16 + 6 + 1 unequal charges on the sphere S² with the Coulomb repulsion 1/r

23 classical particles lie on the unit sphere in ℝ³: 16 of kind A with charge q = 1, 6 of kind B with charge q = 2 and 1 of kind C with charge q = 3. A pair at chord distance r has the energy qq′ times 1/r. Enclose the lowest total energy E₀.

Bounds are rounded outwards (lower ones down, upper ones up). Unless stated otherwise, gaps come from the printed bounds.

With t = x·y = 1 − r²/2, two unit charges have f(t) = 1/(2 − 2t)^(1/2). The zonal polynomials of S² are P₁ = t, P₂ = (3t² − 1)/2, P₃ = (5t³ − 3t)/2, P₄ = (35t⁴ − 30t² + 3)/8, … By the addition theorem, Σ_ij z_i z_j P_k(t_ij) ≥ 0 for any weights z.

First take z = q. Then any h = Σ c_k P_k ≤ f with c₁, c₂, … ≥ 0 gives E₀ ≥ [961c₀ − 49h(1)]/2, as Σq = 31 and Σq² = 49. That is the Delsarte–Yudin problem for M = 961/49 ≈ 19.612 equal particles. If their low multipoles vanished, a particle's partners would have Σ t^j = M⟨t^j⟩ − 1, with the uniform average ⟨t^j⟩, that is −1, 5.5374, −1, 2.9224, −1, 1.8017, … The best h of degree m touches f at the nodes t of their Gauss or Radau rule, with weights w, and proves 24.5 Σ w f. The table uses the unrounded t and w.
m | t (w) | f(t) | lower bound
1 | −0.054 (18.61) | 0.6888 | 314.1
2 | −1 (4.61), 0.258 (14) | 0.5000, 0.8207 | 338.0
3 | −0.607 (9.13), 0.479 (9.48) | 0.5578, 0.9795 | 352.3
4 | −1 (1.99), −0.349 (9.25), 0.573 (7.37) | 0.5000, 0.6088, 1.082 | 357.71
5 | −0.802 (4.8), −0.112 (7.9), 0.631 (5.91) | 0.5268, 0.6706, 1.164 | 360.35
6 | −1 (0.96), −0.661 (5.27), −0.010 (6.98), 0.649 (5.41) | 0.5000, 0.5487, 0.7035, 1.193 | 360.97

A single h touches f at the same t for all pairs, whatever their charges. Instead give pairs of the kinds a and b their own h_ab = c_ab + Σ G_k[a, b] P_k ≤ f. If the matrices G_k are positive semidefinite, each multipole term T_k = ½ Σ_ij q_i q_j G_k[a_i, a_j] P_k(t_ij) is nonnegative, and E is a constant plus Σ_pairs qq′(f − h_ab) + Σ T_k. A certificate of degree 3, checked in interval arithmetic, is
h_AA = 0.8245 + 0.553 P₁ + 0.304 P₂ + 0.148 P₃
h_AB = 0.8219 + 0.527 P₁ + 0.275 P₂ + 0.117 P₃
h_AC = 0.8172 + 0.504 P₁ + 0.249 P₂ + 0.094 P₃
h_BB = 0.8168 + 0.503 P₁ + 0.25 P₂ + 0.094 P₃
h_BC = 0.8112 + 0.481 P₁ + 0.226 P₂ + 0.075 P₃
The lone C has no pair of its own, and G_k[C, C] = 0.46, 0.205, 0.061. The G_k pass an exact positivity test, with determinants 1.5×10⁻⁸, 2.2×10⁻⁷, 2.2×10⁻⁷. The constant is qq′c_ab for each pair, less ½q² Σ_k G_k[a, a] for each particle:
E₀ ≥ 120 × 0.8245 + 192 × 0.8219 + 48 × 0.8172 + 60 × 0.8168 + 36 × 0.8112 − 8 × 1.005 − 12 × 0.847 − 4.5 × 0.726 = 352.7106.

Semidefinite programs give the best certificates. The middle columns are the dual optimum's nearest shell with at least 0.05 partners, as t (partners), and are uncertified.
degree | A around A | A around B | A around C | B around B | B around C | lower bound | seconds
1 | −0.014 (15) | −0.049 (16) | −0.084 (16) | −0.084 (5) | −0.12 (6) | 314.2 | 0.06
2 | 0.312 (11.58) | 0.264 (12.18) | 0.214 (9.59) | 0.213 (3.39) | 0.16 (5.9) | 338.2 | 0.1
3 | 0.546 (8.03) | 0.485 (7.53) | 0.42 (8.15) | 0.42 (2.95) | 0.349 (3.24) | 352.8 | 0.1
5 | 0.721 (4.92) | 0.637 (4.18) | 0.539 (6.26) | 0.544 (2.46) | 0.435 (2.09) | 361.62 | 0.2
8 | 0.765 (2.76) | 0.672 (5.22) | 0.599 (7.15) | 0.548 (1.32) | −0.105 (4.21) | 363.074 | 0.5
13 | 0.764 (2.47) | 0.676 (5.7) | 0.601 (7.06) | 0.566 (0.68) | −0.064 (4.6) | 363.131 | 0.8
22 | 0.764 (2.47) | 0.676 (5.69) | 0.601 (7.06) | 0.564 (0.69) | −0.066 (4.63) | 363.133 | 1.7

The best of 800 numerical descents (point group Cs) has its nearest pairs in these ranges (up to four in a row).
pairs | t (partners) | energy of all such pairs
A around A | 0.79 to 0.67 (3.25), 0.48 (0.25), 0.29 to 0.19 (3.63), 0.13 to 0.12 (0.38) | 100.6785
A around B | 0.71 to 0.66 (4.17), 0.27 to −0.02 (3.67), −0.12 (0.33), −0.2 to −0.22 (1) | 151.6579
A around C | 0.61 to 0.59 (6), 0.1 to 0.05 (3), −0.04 (2), −0.33 (1) | 39.5157
B around B | 0.58 to 0.56 (1.67), 0.07 to 0.02 (2), −0.37 (0.67), −0.73 (0.33) | 47.8277
B around C | 0.48 (1), −0.06 (2), −0.76 (2), −0.95 (1) | 23.5702
So 363.133 ≤ E₀ ≤ 363.250. Relative to the correlation energy (the 92.75 saved over random positions), the gap is 2.5% with a single h of degree 6, and with matrices 53% at degree 1, 27% at 2, 11% at 3, 1.8% at 5, 0.19% at 8, 0.13% at 13 and 0.13% at 22.

From unrounded values, the last gap comes from f − h on AA pairs (24%), T₁ (11%), f − h on AB pairs (9%), T₂ (9%) and other terms, each no larger (47% in all). In the degree-22 certificate, the top eigenvectors of G₁, G₂, …, times the charges, weight a C 2.6, 2.22, 1.75, 1.21, 0.6, −0.08, −0.86 times as much as an A, against the charge ratio 3.